Three-index conditions on a few orbitals: quartet CrP, (9e, 8o)

The bond length is set to 2.11 Å. H is the Coulomb Hamiltonian of 9 electrons in the 8 natural orbitals of a ⁴A₂ CASSCF/def2-SVP solution, with 15 inner orbitals (9 a₁, 3 b₁, 3 b₂) kept full. This finite model is defined by its integrals in double precision, and its lower bounds say nothing about the continuum.

Orbitals (C2v labels; main atomic weights):
1 (a₁): σ; P 3p 82%, Cr 4s 12%
2 (b₁), 3 (b₂): π; P 3p 51%, Cr 3d 48%
4 (a₁): σ on Cr; Cr 3d 87%, Cr 4s 12%
5 (a₁), 6 (a₂): Cr 3dδ
7 (b₁), 8 (b₂): π*; Cr 3d 52%, P 3p 48%

The determinant Φ with occupations |22211100⟩ and unpaired spins up lies at −1383.5508 hartree. E is H's lowest quartet eigenvalue, in millihartree (mEh) from there, and −E will be called the correlation energy. On which orbitals must T1 and T2′ be imposed to mend the DQG lower bound?

Energy bounds are rounded outwards (lower ones down, upper ones up). The gaps and percentages that follow come from the printed numbers.

⟨H⟩ is linear in the one- and two-electron density matrices (the moments), so its minimum under conditions that every state obeys is a lower bound, here certified in interval arithmetic. The minimizing moments are called the optimum. With annihilators a, occupations n = a†a and their total N, ⟨B†B⟩ ≥ 0 for any linear combination B of monomials aa (D), a†a† (Q) or a†a (G). For aaa (T1) or a†aa (T2), the three-electron terms cancel in ⟨B†B + BB†⟩ ≥ 0. T2′ is ⟨B†B + CC†⟩ ≥ 0, where C is of type a†aa and B adds single annihilators to it. With S_z = S = 3/2, the sum rules are ⟨X(N↑ − 6)⟩ = ⟨X(N↓ − 3)⟩ = ⟨XS₊⟩ = 0 for X = 1 or a†a.

Full CI (344 ⁴A₂ functions) gives a state Ψ with the leading weights |22211100⟩ 0.435, |21211110⟩ 0.125, |22111101⟩ 0.125, |21111111⟩ 0.080, |20211120⟩ 0.073, |22011102⟩ 0.073 and occupations 1.994, 1.509, 1.509, 1.006, 1.000, 1.000, 0.492, 0.492. With such a weight, Φ may lie well above the Hartree–Fock determinant, which would make relative gaps look smaller. Ψ proves E ≤ −222.45 and is numerically exact, so a lower bound's gap to that is its own slack. DQG gives E ≥ −235.36 in 1.4 s, a gap of 12.91 mEh, or 5.8% of the correlation energy.

Restricted to k orbitals, T1 and T2′ are matrices with one row for each operator, or C(2k,3) + 2k C(2k,2) + 2k rows. The DQG optimum, with (uncertified) occupations 1.986, 1.539, 1.539, 0.997, 0.998, 0.998, 0.472, 0.472, violates them by over 10⁻⁵ on 18 of the 28 pairs, 51 of the 56 triples and 70 of the 70 quadruples of orbitals. An eigenvalue is the least value of a condition's mean square over B with coefficients of norm 1. Each line below adds the conditions on one of the most violated sets to DQG, or on all sets of a size at once, as separate matrices.
orbitals | rows | lowest eigenvalue | E ≥ | DQG gap closed
{1,4} | 32 | −0.0071 | −235.28 | 0.6%
{2,7} | 32 | −0.0041 | −235.33 | 0.2%
{2,3,7} | 116 | −0.012 | −235.14 | 1.7%
{2,3,8} | 116 | −0.012 | −235.14 | 1.7%
{2,7,8} | 116 | −0.010 | −235.26 | 0.8%
{2,3,7,8} | 288 | −0.040 | −232.28 | 24%
{2,3,4,7} | 288 | −0.012 | −235.10 | 2.0%
{2,3,4,8} | 288 | −0.012 | −235.10 | 2.0%
{1,2,3,7} | 288 | −0.012 | −235.11 | 1.9%
all pairs | 896 | – | −235.18 | 1.4%
all triples | 6496 | – | −234.40 | 7.4%

Now grow the best of those quadruples, 2, 3 [π] and 7, 8 [π*], by adding each time the orbital that exposes the lowest eigenvalue. The DQG optimum violates T1 on the set. Take B₁ = a₈↓a₈↑a₇↑, B₂ = a₈↑a₃↓a₂↑ and B₃ = a₈↓a₃↑a₂↑ (braces are anticommutators).
rounded mean of | Ψ | DQG
{B₁†, B₁} = n₇↑n₈↑n₈↓ + (1−n₇↑)(1−n₈↑)(1−n₈↓) = 1 − n₇↑ − n₈↑ − n₈↓ + n₇↑n₈↑ + n₇↑n₈↓ + n₈↑n₈↓ | 0.513 | 0.530
{B₂†, B₂} = n₂↑n₃↓n₈↑ + (1−n₂↑)(1−n₃↓)(1−n₈↑) | 0.093 | 0.129
{B₃†, B₃} = n₂↑n₃↑n₈↓ + (1−n₂↑)(1−n₃↑)(1−n₈↓) | 0.047 | 0.029
{B₁†, B₂} = −[n₈↑ + (1−n₈↑)]a†₇↑a†₈↓a₃↓a₂↑ = −a†₇↑a†₈↓a₃↓a₂↑ | 0.150 | 0.195
{B₁†, B₃} = [n₈↓ + (1−n₈↓)]a†₇↑a†₈↑a₃↑a₂↑ = a†₇↑a†₈↑a₃↑a₂↑ | 0.062 | −0.026
{B₂†, B₃} = [n₂↑ + (1−n₂↑)]a†₃↓a†₈↑a₈↓a₃↑ = a†₃↓a†₈↑a₈↓a₃↑ | 0.058 | 0.043
For B = B₁ − 2B₂ + 3B₃, the last column gives ⟨B†B + BB†⟩ = 0.530 + 4×0.129 + 9×0.029 − 4×0.195 − 6×0.026 − 12×0.043 = −0.145, against 0.384 in Ψ.
The DQG optimum violates T2′ on the set. Take B₁ = a†₂↑a₈↓a₈↑, B₂ = a†₇↑a₈↑a₃↓ and B₃ = a†₇↑a₈↓a₃↑.
rounded mean of | Ψ | DQG
{B₁†, B₁} = (1−n₂↑)n₈↑n₈↓ + n₂↑(1−n₈↑)(1−n₈↓) = n₂↑ − n₂↑n₈↑ − n₂↑n₈↓ + n₈↑n₈↓ | 0.553 | 0.555
{B₂†, B₂} = n₃↓(1−n₇↑)n₈↑ + (1−n₃↓)n₇↑(1−n₈↑) | 0.094 | 0.128
{B₃†, B₃} = n₃↑(1−n₇↑)n₈↓ + (1−n₃↑)n₇↑(1−n₈↓) | 0.048 | 0.022
{B₁†, B₂} = [n₈↑ + (1−n₈↑)]a†₇↑a†₈↓a₃↓a₂↑ = a†₇↑a†₈↓a₃↓a₂↑ | −0.150 | −0.195
{B₁†, B₃} = −[n₈↓ + (1−n₈↓)]a†₇↑a†₈↑a₃↑a₂↑ = −a†₇↑a†₈↑a₃↑a₂↑ | −0.062 | 0.026
{B₂†, B₃} = [(1−n₇↑) + n₇↑]a†₃↓a†₈↑a₈↓a₃↑ = a†₃↓a†₈↑a₈↓a₃↑ | 0.058 | 0.043
For B = B₁ + 2B₂ − 3B₃, the last column gives ⟨B†B + BB†⟩ = 0.555 + 4×0.128 + 9×0.022 − 4×0.195 − 6×0.026 − 12×0.043 = −0.187, against 0.437 in Ψ. With 288 rows on {2,3,7,8} (1.5 s), E ≥ −232.28: 24% of the DQG gap is closed.

Adding orbital 1, 4, 5 or 6 would expose an eigenvalue of −0.012, −0.014, −0.010 or −0.010, so 4 [σ on Cr] is next. The previous optimum violates T1 on the enlarged set. Take B₁ = a₇↑a₄↓a₄↑ and B₂ = a₄↓a₄↑a₂↑.
rounded mean of | Ψ | optimum
{B₁†, B₁} = n₄↑n₄↓n₇↑ + (1−n₄↑)(1−n₄↓)(1−n₇↑) = 1 − n₄↑ − n₄↓ − n₇↑ + n₄↑n₄↓ + n₄↑n₇↑ + n₄↓n₇↑ | 0.0034 | 0.0174
{B₂†, B₂} = n₂↑n₄↑n₄↓ + (1−n₂↑)(1−n₄↑)(1−n₄↓) | 0.0031 | 0.0057
{B₁†, B₂} = [n₄↑n₄↓ − (1−n₄↑)(1−n₄↓)]a†₇↑a₂↑ = −(1 − n₄↑ − n₄↓)a†₇↑a₂↑ | 0.0004 | 0.0127
In the last column the cross term's size exceeds the Cauchy–Schwarz limit √(0.0174×0.0057) = 0.0100. For B = B₁ − 2B₂, ⟨B†B + BB†⟩ = 0.0174 + 4×0.0057 − 4×0.0127 = −0.0106, against 0.0142 in Ψ. With 580 rows on {2,3,4,7,8} (1.8 s), E ≥ −230.74: 36% of the DQG gap is closed.

Adding orbital 1, 5 or 6 would expose an eigenvalue of −0.010, −0.0098 or −0.0098, so 1 [σ] is next. The previous optimum violates T1 on the enlarged set. For B = a₄↓a₄↑a₁↓, {B†, B} = n₁↓n₄↑n₄↓ + (1−n₁↓)(1−n₄↑)(1−n₄↓) = 1 − n₁↓ − n₄↑ − n₄↓ + n₁↓n₄↑ + n₁↓n₄↓ + n₄↑n₄↓ has the mean 0.001 in Ψ, but −0.005 in that optimum.
The previous optimum violates T2′ on the enlarged set. Take B₁ = a†₇↓a₄↑a₁↓, B₂ = a†₂↓a₄↑a₁↓ and B₃ = a†₇↓a₄↓a₄↑.
rounded mean of | Ψ | optimum
{B₁†, B₁} = n₁↓n₄↑(1−n₇↓) + (1−n₁↓)(1−n₄↑)n₇↓ = n₇↓ + n₁↓n₄↑ − n₁↓n₇↓ − n₄↑n₇↓ | 0.7527 | 0.7442
{B₂†, B₂} = n₁↓(1−n₂↓)n₄↑ + (1−n₁↓)n₂↓(1−n₄↑) | 0.2506 | 0.2393
{B₃†, B₃} = n₄↑n₄↓(1−n₇↓) + (1−n₄↑)(1−n₄↓)n₇↓ | 0.0042 | 0.0033
{B₁†, B₂} = −[n₁↓n₄↑ − (1−n₁↓)(1−n₄↑)]a†₂↓a₇↓ = (1 − n₁↓ − n₄↑)a†₂↓a₇↓ | −0.2787 | −0.2759
{B₁†, B₃} = −[n₄↑(1−n₇↓) − (1−n₄↑)n₇↓]a†₁↓a₄↓ = −(n₄↑ − n₇↓)a†₁↓a₄↓ | 0.0066 | 0.0292
{B₂†, B₃} = −[n₄↑ + (1−n₄↑)]a†₁↓a†₇↓a₄↓a₂↓ = −a†₁↓a†₇↓a₄↓a₂↓ | 0.0109 | 0.0144
For B = B₁ + 2B₂ − 9B₃, the last column gives ⟨B†B + BB†⟩ = 0.7442 + 4×0.2393 + 81×0.0033 − 4×0.2759 − 18×0.0292 − 36×0.0144 = −0.1789, against 0.4693 in Ψ. With 1,024 rows on {1,2,3,4,7,8} (3.3 s), E ≥ −229.39: 46% of the DQG gap is closed.

Adding orbital 5 or 6 would expose an eigenvalue of −0.012 or −0.012, so 5 [Cr 3dδ] is next. The previous optimum violates T1 on the enlarged set. Take B₁ = a₅↓a₄↑a₁↓ and B₂ = a₅↑a₄↓a₁↓.
rounded mean of | Ψ | optimum
{B₁†, B₁} = n₁↓n₄↑n₅↓ + (1−n₁↓)(1−n₄↑)(1−n₅↓) = 1 − n₁↓ − n₄↑ − n₅↓ + n₁↓n₄↑ + n₁↓n₅↓ + n₄↑n₅↓ | 0.0490 | 0.0427
{B₂†, B₂} = n₁↓n₄↓n₅↑ + (1−n₁↓)(1−n₄↓)(1−n₅↑) | 0.0382 | 0.0262
{B₁†, B₂} = [n₁↓ + (1−n₁↓)]a†₄↑a†₅↓a₅↑a₄↓ = a†₄↑a†₅↓a₅↑a₄↓ | 0.0430 | 0.0369
In the last column the cross term's size exceeds the Cauchy–Schwarz limit √(0.0427×0.0262) = 0.0334. For B = B₁ − B₂, ⟨B†B + BB†⟩ = 0.0427 + 0.0262 − 2×0.0369 = −0.0049, against 0.0012 in Ψ.
The previous optimum violates T2′ on the enlarged set. Take B₁ = a†₃↓a₅↓a₃↑, B₂ = a†₂↓a₅↓a₂↑ and B₃ = a†₄↓a₅↓a₅↑.
rounded mean of | Ψ | optimum
{B₁†, B₁} = n₃↑(1−n₃↓)n₅↓ + (1−n₃↑)n₃↓(1−n₅↓) = n₃↓ − n₃↑n₃↓ + n₃↑n₅↓ − n₃↓n₅↓ | 0.1138 | 0.1111
{B₂†, B₂} = n₂↑(1−n₂↓)n₅↓ + (1−n₂↑)n₂↓(1−n₅↓) | 0.1138 | 0.1111
{B₃†, B₃} = (1−n₄↓)n₅↑n₅↓ + n₄↓(1−n₅↑)(1−n₅↓) | 0.0003 | 0.0019
{B₁†, B₂} = [n₅↓ + (1−n₅↓)]a†₂↓a†₃↑a₃↓a₂↑ = a†₂↓a†₃↑a₃↓a₂↑ | −0.0304 | −0.0311
{B₁†, B₃} = [n₅↓ + (1−n₅↓)]a†₃↑a†₄↓a₅↑a₃↓ = a†₃↑a†₄↓a₅↑a₃↓ | −0.0022 | −0.0155
{B₂†, B₃} = [n₅↓ + (1−n₅↓)]a†₂↑a†₄↓a₅↑a₂↓ = a†₂↑a†₄↓a₅↑a₂↓ | 0.0022 | 0.0155
For B = B₁ − B₂ + 7B₃, the last column gives ⟨B†B + BB†⟩ = 0.1111 + 0.1111 + 49×0.0019 + 2×0.0311 − 14×0.0155 − 14×0.0155 = −0.0565, against 0.2415 in Ψ. With 1,652 rows on {1,2,3,4,5,7,8} (6.1 s), E ≥ −228.11: 56% of the DQG gap is closed.

Orbital 6 [Cr 3dδ] comes last. With 2,496 rows on {1,2,3,4,5,6,7,8} (17 s), E ≥ −224.61: 83% of the DQG gap is closed, and 2.16 mEh (0.97% of the correlation energy) is left.

So 6 of the 8 orbitals, with 41% of the rows, bring 56% of what all 8 gain.